Kerr modes with pair creation on a tetrahedron

The a are boson annihilation operators, with no limit on the numbers n = a†a. Enclose the lowest eigenvalue E₀ of
  (a) H = a₁†a₁ + a₂†a₂ + a₃†a₃ + a₄†a₄ + 2a₁†²a₁² + 2a₂†²a₂² + 2a₃†²a₃² + 2a₄†²a₄² − (a₁a₂ + a₁a₃ + a₁a₄ + 6a₁² + a₂a₃ + a₂a₄ + 6a₂² + a₃a₄ + 6a₃² + 6a₄² + h.c.)
  (b) H = a₁†a₁ + a₂†a₂ + a₃†a₃ + a₄†a₄ + a₁†²a₁² + a₂†²a₂² + a₃†²a₃² + a₄†²a₄² − (2a₁a₂ + 2a₁a₃ + 2a₁a₄ + 8a₁² + 2a₂a₃ + 2a₂a₄ + 8a₂² + 2a₃a₄ + 8a₃² + 8a₄² + h.c.)
  (c) H = 4a₁†a₁ + 4a₂†a₂ + 4a₃†a₃ + 4a₄†a₄ + 3a₁†²a₁² + 3a₂†²a₂² + 3a₃†²a₃² + 3a₄†²a₄² − (a₁a₂ + a₁a₃ + a₁a₄ + 8a₁² + a₂a₃ + a₂a₄ + 8a₂² + a₃a₄ + 8a₃² + 8a₄² + h.c.)

Bounds are rounded outwards (lower ones down, upper ones up). Percentages come from the rounded numbers as printed.

(a) With |A|² = A†A, put each term that changes the n's into a square:
  |a₁ − a₂†|² = 1 + a₁†a₁ + a₂†a₂ − (a₁a₂ + h.c.)
  |a₁ − a₃†|² = 1 + a₁†a₁ + a₃†a₃ − (a₁a₃ + h.c.)
  |a₁ − a₄†|² = 1 + a₁†a₁ + a₄†a₄ − (a₁a₄ + h.c.)
  |a₂ − a₃†|² = 1 + a₂†a₂ + a₃†a₃ − (a₂a₃ + h.c.)
  |a₂ − a₄†|² = 1 + a₂†a₂ + a₄†a₄ − (a₂a₄ + h.c.)
  |a₃ − a₄†|² = 1 + a₃†a₃ + a₄†a₄ − (a₃a₄ + h.c.)
  (3/7)|−7 + 2a₁²|² = 21 + (12/7)a₁†²a₁² − (6a₁² + h.c.)
  (3/7)|−7 + 2a₂²|² = 21 + (12/7)a₂†²a₂² − (6a₂² + h.c.)
  (3/7)|−7 + 2a₃²|² = 21 + (12/7)a₃†²a₃² − (6a₃² + h.c.)
  (3/7)|−7 + 2a₄²|² = 21 + (12/7)a₄†²a₄² − (6a₄² + h.c.)
Since a†²a² = n(n − 1), what is left is −90 and a function of each whole number n:
  (2/7)n₁(n₁ − 1) − 2n₁ ≥ −32/7, at n₁ = 4
  (2/7)n₂(n₂ − 1) − 2n₂ ≥ −32/7, at n₂ = 4
  (2/7)n₃(n₃ − 1) − 2n₃ ≥ −32/7, at n₃ = 4
  (2/7)n₄(n₄ − 1) − 2n₄ ≥ −32/7, at n₄ = 4
The squares are nonnegative, so adding all this gives E₀ ≥ −758/7 ≥ −108.2858.

For an upper bound, take coherent states with α = (1.8, 1.8, 1.8, 1.8), which replace each a and a† by its α. Then ⟨H⟩ = 3.24 + 3.24 + 3.24 + 3.24 + 2·10.4976 + 2·10.4976 + 2·10.4976 + 2·10.4976 − 2·3.24 − 2·3.24 − 2·3.24 − 12·3.24 − 2·3.24 − 2·3.24 − 12·3.24 − 2·3.24 − 12·3.24 − 12·3.24 = −97.4592.

Hence −108.2858 ≤ E₀ ≤ −97.4592, a gap of 11% of the trial energy's depth below the vacuum (at 0).

(b) Take
  2|a₁ − a₂†|² = 2 + 2a₁†a₁ + 2a₂†a₂ − (2a₁a₂ + h.c.)
  2|a₁ − a₃†|² = 2 + 2a₁†a₁ + 2a₃†a₃ − (2a₁a₃ + h.c.)
  2|a₁ − a₄†|² = 2 + 2a₁†a₁ + 2a₄†a₄ − (2a₁a₄ + h.c.)
  2|a₂ − a₃†|² = 2 + 2a₂†a₂ + 2a₃†a₃ − (2a₂a₃ + h.c.)
  2|a₂ − a₄†|² = 2 + 2a₂†a₂ + 2a₄†a₄ − (2a₂a₄ + h.c.)
  2|a₃ − a₄†|² = 2 + 2a₃†a₃ + 2a₄†a₄ − (2a₃a₄ + h.c.)
  (8/11)|−11 + a₁²|² = 88 + (8/11)a₁†²a₁² − (8a₁² + h.c.)
  (8/11)|−11 + a₂²|² = 88 + (8/11)a₂†²a₂² − (8a₂² + h.c.)
  (8/11)|−11 + a₃²|² = 88 + (8/11)a₃†²a₃² − (8a₃² + h.c.)
  (8/11)|−11 + a₄²|² = 88 + (8/11)a₄†²a₄² − (8a₄² + h.c.)
What is left is −364 and
  (3/11)n₁(n₁ − 1) − 5n₁ ≥ −280/11, at n₁ = 10
  (3/11)n₂(n₂ − 1) − 5n₂ ≥ −280/11, at n₂ = 10
  (3/11)n₃(n₃ − 1) − 5n₃ ≥ −280/11, at n₃ = 10
  (3/11)n₄(n₄ − 1) − 5n₄ ≥ −280/11, at n₄ = 10
So E₀ ≥ −5124/11 ≥ −465.8182.

For an upper bound, take coherent states with α = (3.2, 3.2, 3.2, 3.2). Then ⟨H⟩ = 10.24 + 10.24 + 10.24 + 10.24 + 104.8576 + 104.8576 + 104.8576 + 104.8576 − 4·10.24 − 4·10.24 − 4·10.24 − 16·10.24 − 4·10.24 − 4·10.24 − 16·10.24 − 4·10.24 − 16·10.24 − 16·10.24 = −440.7296.

Hence −465.8182 ≤ E₀ ≤ −440.7296, a gap of 5.7% of the trial energy's depth below the vacuum (at 0).

(c) Take
  (1/2)|2a₁ − a₂†|² = 1/2 + 2a₁†a₁ + (1/2)a₂†a₂ − (a₁a₂ + h.c.)
  |a₁ − a₃†|² = 1 + a₁†a₁ + a₃†a₃ − (a₁a₃ + h.c.)
  |a₁ − a₄†|² = 1 + a₁†a₁ + a₄†a₄ − (a₁a₄ + h.c.)
  (1/2)|2a₂ − a₃†|² = 1/2 + 2a₂†a₂ + (1/2)a₃†a₃ − (a₂a₃ + h.c.)
  (1/6)|3a₂ − 2a₄†|² = 2/3 + (3/2)a₂†a₂ + (2/3)a₄†a₄ − (a₂a₄ + h.c.)
  (1/2)|2a₃ − a₄†|² = 1/2 + 2a₃†a₃ + (1/2)a₄†a₄ − (a₃a₄ + h.c.)
  (1/3)|−8 + 3a₁²|² = 64/3 + 3a₁†²a₁² − (8a₁² + h.c.)
  (1/3)|−8 + 3a₂²|² = 64/3 + 3a₂†²a₂² − (8a₂² + h.c.)
  (1/3)|−8 + 3a₃²|² = 64/3 + 3a₃†²a₃² − (8a₃² + h.c.)
  (1/3)|−8 + 3a₄²|² = 64/3 + 3a₄†²a₄² − (8a₄² + h.c.)
What is left is −179/2 and
  nothing on site 1
  nothing on site 2
  (1/2)n₃ ≥ 0, at n₃ = 0
  (11/6)n₄ ≥ 0, at n₄ = 0
So E₀ ≥ −179/2 = −89.5.

For an upper bound, take coherent states with α = (1.5, 1.5, 1.5, 1.5). Then ⟨H⟩ = 4·2.25 + 4·2.25 + 4·2.25 + 4·2.25 + 3·5.0625 + 3·5.0625 + 3·5.0625 + 3·5.0625 − 2·2.25 − 2·2.25 − 2·2.25 − 16·2.25 − 2·2.25 − 2·2.25 − 16·2.25 − 2·2.25 − 16·2.25 − 16·2.25 = −74.25.

Hence −89.5 ≤ E₀ ≤ −74.25, a gap of 21% of the trial energy's depth below the vacuum (at 0).